Flux 0 or π in the Hubbard model on the chain of linked pentagons

Spin-½ electrons move on an infinite one-dimensional lattice with sites A, B, C, D and E in each cell. Each cell's bonds, with the far end's cell offset in brackets, are of four types:
  α (in pentagons): A–B, C–D
  β (in pentagons): A–E, D–E
  γ (in pentagons): B–C
  δ (links): D–A(1)
Coordination numbers are 3 for A and D, and 2 for B, C and E.

  H = −Σ_bonds t T_ij + Σ_sites U d_i,

with T_ij = Σ_σ (c†_iσ c_jσ + h.c.), n_i = n_i↑ + n_i↓ and d_i = n_i↑ n_i↓. Here t = 1 and U = 5. In a second model t has the opposite sign on D–E, in every cell. Which has the lower ground-state energy per site e, at n = 4/5, 1, 6/5, 8/5 and 9/5 electrons per site?

Bounds are rounded outwards (lower ones down, upper ones up). Gaps come from the printed numbers.

Only the product of signs around a ring matters. The mean diagonal element of the k-th power of the matrix −t_ij sums closed walks of k steps. For k = 2 to 7 it is 2.4, 0, 9.6, −2, 44.4 and −19.6 in the first model, and 2.4, 0, 9.6, 2, 44.4 and 19.6 in the second, so rings of five sites tell them apart.

Lower bounds come from Anderson's argument. In a symmetry-averaged state equivalent terms have equal means, so one cell of H − μ Σ n_i has the same mean as any cluster operator h with the same total coefficient for each type of term. That mean is at least the lowest level of h over all particle numbers, or the sum of these if several clusters share h. The equivalent sites are A ~ D and B ~ C. In the second model the symmetries may change signs of c, so within a type a hopping on a reversed bond counts with a minus sign. The coefficients are optimized on the sites A0 B0 C0 E0 (I) and C0 D0 E0 A1 (II), and then on D0 A1 B1 C1 D1 E1 A2, there with T_ij and S_i·S_j allowed on further pairs (S_i the spin at i), in 1 s a point. Sites are named by position, so B1 is site B of cell 1. Upper bounds are from matrix-product states of bond dimension up to 56. The gap between the two is given relative to the energy that the upper bound gains over uncorrelated sites, filled at random so as to minimize just the on-site terms.

For the first model at n = 6/5, with sites numbered from 1 as listed, the coefficients on four sites, at μ = 4.13, round to
  h on I = −0.83 T_12 − 0.56 T_14 − T_23 + 2.48 d_1 + 5.51 d_2 + 2.79 d_3 + 1.38 d_4 − 2.03 n_1 − 4.51 n_2 − 2.39 n_3 − 1.22 n_4.
  h on II = −1.17 T_12 − 1.44 T_23 − T_24 + 6.92 d_2 + 0.6 d_4 + 1.7 d_1 + 3.62 d_3 − 5.79 n_2 − 0.44 n_4 − 1.36 n_1 − 2.91 n_3.
With 0, 1, 2, … electrons the lowest levels are about 0.00, −5.11, −8.26, −10.32, −11.736, −11.738, −11.39, −10.21, −8.14 on I; 0.00, −6.74, −10.71, −12.27, −12.884, −12.887, −12.77, −11.10, −8.16 on II. The proved minima give e ≥ [−11.7378 − 12.8871 + 4.13 × 6]/5 ≥ 0.0310. A separate certificate, not shown, has less rounded coefficients, and its own minima over all particle numbers give 0.0313.

The table's other lower bounds, including all those on 7 sites, come from separate certificates that are not shown. Unless stated otherwise, what follows uses the better lower bound in each row.
n | model | lower bound, 4 sites | lower bound, 7 sites | upper bound | uncorrelated sites | gap
4/5 | first | −0.9687 | −0.8118 | −0.7619 | 0 | 6.5%
4/5 | second | −0.9687 | −0.8785 | −0.8559 | 0 | 2.6%
1 | first | −0.7111 | −0.5568 | −0.5236 | 0 | 6.3%
1 | second | −0.7111 | −0.5569 | −0.5236 | 0 | 6.4%
6/5 | first | 0.0313 | 0.1215 | 0.1441 | 1.0000 | 2.6%
6/5 | second | 0.0313 | 0.1882 | 0.2381 | 1.0000 | 6.5%
8/5 | first | 2.1268 | 2.2500 | 2.2649 | 3.0000 | 2.0%
8/5 | second | 2.1268 | 2.2115 | 2.2383 | 3.0000 | 3.5%
9/5 | first | 3.5037 | 3.5731 | 3.5788 | 4.0000 | 1.4%
9/5 | second | 3.5037 | 3.5267 | 3.5450 | 4.0000 | 4.0%

The second energy minus the first lies, at
  n = 4/5: between −0.8785 + 0.7619 = −0.1166 and −0.8559 + 0.8118 = −0.0441, so the second model is lower.
  n = 1: between −0.5569 + 0.5236 = −0.0333 and −0.5236 + 0.5568 = 0.0332, so these bounds do not decide. The energies are in fact equal: up to signs of c the second model reverses every t, and so does particle–hole conjugation.
  n = 6/5: between 0.1882 − 0.1441 = 0.0441 and 0.2381 − 0.1215 = 0.1166, so the first model is lower.
  n = 8/5: between 2.2115 − 2.2649 = −0.0534 and 2.2383 − 2.2500 = −0.0117, so the second model is lower.
  n = 9/5: between 3.5267 − 3.5788 = −0.0521 and 3.5450 − 3.5731 = −0.0281, so the second model is lower.
The 4-site bound has no ring in it, so it cannot tell the models apart. By continuity the two energies cross between n = 4/5 and 6/5, and between n = 6/5 and 8/5.